Particular solutions in a notched hexagon

The vertices are A(0, 0), B(7, 0), C(8, 2), D(3, 3), E(1, 2) and F(2, 1), anticlockwise. Enclose the lowest eigenvalues of the continuum −∇² with hard walls.

Bounds are rounded outwards (lower ones down, upper ones up), and the relative error ε is rounded up.

In polar coordinates about a corner, with θ = 0 on the next side and continuous across the polygon, write [ν] = J_ν(1.3r) sin νθ. If ν is a multiple of 180°/angle, this vanishes on both adjacent sides. The sum u of the terms below solves −∇²u = 1.3²u exactly, and is fitted to be small on the walls. Every fit starts from an accurate finite-element estimate of the level.

corner | angle | terms | r, θ at (4, 1.5) | value there
A | 26.57° | −0.12[6.776] | 4.272, 20.6° | −0.009
B | 116.57° | 0.26[1.544] + 0.09[3.088] − 0.89[4.633] | 3.354, 90.0° | −0.198
C | 74.74° | 0.04[2.408] | 4.031, 18.4° | 0.004
D | 142.13° | 1.44[1.266] − 0.63[2.533] + 0.59[3.799] | 1.803, 97.1° | 0.830
E | 71.57° | −0.34[2.515] | 3.041, 35.5° | −0.151
F | 288.43° | 0.63[0.624] − 0.38[1.248] − 0.19[1.872] + 0.47[2.496] + 0.36[3.120] − 0.21[3.744] − 0.37[4.368] | 2.062, 167.5° | 0.526

side | u at its midpoint, corner by corner | proved bound on its size along the side
AB | −0.0083 − 0.0271 − 0.0397 + 0.0873 = 0.0122 | 0.016
BC | −0.0191 − 0.0526 + 0.0490 + 0.0249 = 0.0022 | 0.016
CD | −0.0098 + 0.2090 + 0.0086 − 0.2101 = −0.0023 | 0.0081
DE | 0.0006 − 0.1979 − 0.0028 + 0.2012 = 0.0011 | 0.011
EF | 0.0002 − 0.1863 − 0.0032 + 0.1799 = −0.0094 | 0.011
FA | −0.0367 + 0.0028 − 0.0326 + 0.0656 = −0.0009 | 0.0100

On the disc of radius 1.25 about (4, 1.5), the angular mean of u is 1.002 J₀(1.3r), whose square integrates to 1.002²π×1.25²(J₀² + J₁²), with J₀ = 0.441 and J₁ = 0.572 at the rim. So ‖u‖ ≥ 1.60. Then ε = (wall maximum)√area/‖u‖ ≤ 0.016√16/1.60 ≤ 0.041, and Moler–Payne puts a level between 1.3²/(1 ± ε), in [1.62, 1.77]. It is λ₁, since finite elements prove λ₂ ≥ 2.67. Longer sums, with the wavenumber refitted, give:

terms | relative error ε | lower | upper | time
24 | 0.012 | 1.674 | 1.715 | 0.3 s
32 | 0.0091 | 1.678 | 1.710 | 0.7 s
40 | 0.0026 | 1.6899 | 1.6988 | 0.7 s
48 | 0.0011 | 1.6924 | 1.6962 | 0.8 s

With one corner left out and all 40 terms placed at the others, ε is 0.53 without F (ν = 0.624), 0.031 without D (ν = 1.266), 0.0076 without B (ν = 1.544), 0.0025 without A (ν = 6.776), 0.0020 without E (ν = 2.515) and 0.0015 without C (ν = 2.408).

Higher levels are enclosed in the same way, and numbered by finite-element bounds on their neighbours.

level | the one before ≤ | the next ≥ | ε, 48 terms | enclosure
2 | 1.70 | 4.16 | 0.0019 | 2.698 to 2.709
3 | 2.71 | 5.50 | 0.0033 | 4.203 to 4.232
4 | 4.22 | 6.14 | 0.0023 | 5.575 to 5.602